A ring of 18 squares around 2/5 of a flux quantum

· A · · · ·
· B C D E F
G H ○ ○ I J
K L M ○ N ·
· O P Q R ·

A flux f = 2/5 threads the hole ○, and the lettered unit squares are field-free, with Neumann walls. Bound the lowest eigenvalue λ₁ of the continuum magnetic Laplacian.

Bounds, including those on the difference between two levels, are rounded outwards (lower ones down, upper ones up). Gaps and that difference come from the printed bounds.

For an upper bound, let ψ have constant modulus, and let its phase change only across the strips from the hole to the outside: C, D, N and Q of length 1; GH, IJ and MP of length 2; KLM of length 3. They cross at right angles in M, and add like resistors, to Σ1/length = 35/6, so λ₁ ≤ (4π/5)²/(18×35/6) ≤ 0.0602.

From below, split ψ into its means on the squares and a remainder, which costs at least π². That gives 1/λ₁ ≤ 1/a + 1/π², where a is the lowest level of the squares' graph Laplacian, with the phase 4π/5 on PQ. Less 0.0321, that matrix has these Gaussian pivots:

square | neighbours | diagonal | pivot
A | B | 0.9679 | 0.968
B | A C H | 2.9679 | 1.935
C | B D | 1.9679 | 1.451
D | C E | 1.9679 | 1.279
E | D F I | 2.9679 | 2.186
F | E J | 1.9679 | 1.510
G | H K | 1.9679 | 1.968
H | B G L | 2.9679 | 1.613
I | E J N | 2.9679 | 2.355
J | F I | 1.9679 | 0.571
K | G L | 1.9679 | 1.293
L | H K M O | 3.9679 | 1.959
M | L P | 1.9679 | 1.457
N | I R | 1.9679 | 0.959
O | L P | 1.9679 | 1.252
P | M O Q | 2.9679 | 0.791
Q | P R | 1.9679 | 0.703
R | N Q | 1.9679 | 0.0019

All 18 are positive, so a > 0.0321 and λ₁ ≥ 0.0319. On Crouzeix–Raviart triangles of diameter h:

h | edges | Liu's bound | linear Ritz | gap/Ritz | time
1 | 123 | 0.0353 | 0.0444 | 20% | 30 ms
1/2 | 462 | 0.0376 | 0.0413 | 9.0% | 50 ms
1/4 | 1788 | 0.0386 | 0.0401 | 3.7% | 90 ms
1/8 | 7032 | 0.03905 | 0.03962 | 1.4% | 0.2 s

Given Liu's bound on a higher level, Lehmann–Goerisch with quartic elements encloses two.

f | graph bound | given | λ₁ | λ₂ | strips' bound
1/12 | 0.00143 | λ₃ ≥ 0.332 | 0.001774 to 0.001775 | 0.1781 to 0.1782 | π²/3780 ≤ 0.00262
1/6 | 0.00576 | λ₃ ≥ 0.355 | 0.007072 to 0.007073 | 0.1583 to 0.1584 | π²/945 ≤ 0.0105
1/4 | 0.0128 | λ₃ ≥ 0.385 | 0.01580 to 0.01582 | 0.1340 to 0.1341 | π²/420 ≤ 0.0235
1/3 | 0.0226 | λ₃ ≥ 0.414 | 0.02778 to 0.02779 | 0.1094 to 0.1095 | 4π²/945 ≤ 0.0418
2/5 | 0.0319 | λ₃ ≥ 0.434 | 0.03933 to 0.03934 | 0.09110 to 0.09111 | 16π²/2625 ≤ 0.0602
5/12 | 0.0344 | λ₃ ≥ 0.438 | 0.04237 to 0.04238 | 0.08685 to 0.08687 | 5π²/756 ≤ 0.0653
1/2 | 0.0439 | λ₃ ≥ 0.447 | 0.05364 to 0.05365 | 0.07284 to 0.07286 | π²/105 ≤ 0.0940

At f = 1/2 they avoid crossing by 0.0191 to 0.0193, and the lower quartic state has these probabilities, in percent and uncertified:

   ·  8.7    ·    ·    ·    ·
   ·  8.5  5.6  2.5  0.7  0.4
10.5  9.6    ○    ○  0.1  0.1
10.7  9.9  8.8    ○  0.5    ·
   ·  9.4  7.6  4.4  2.0    ·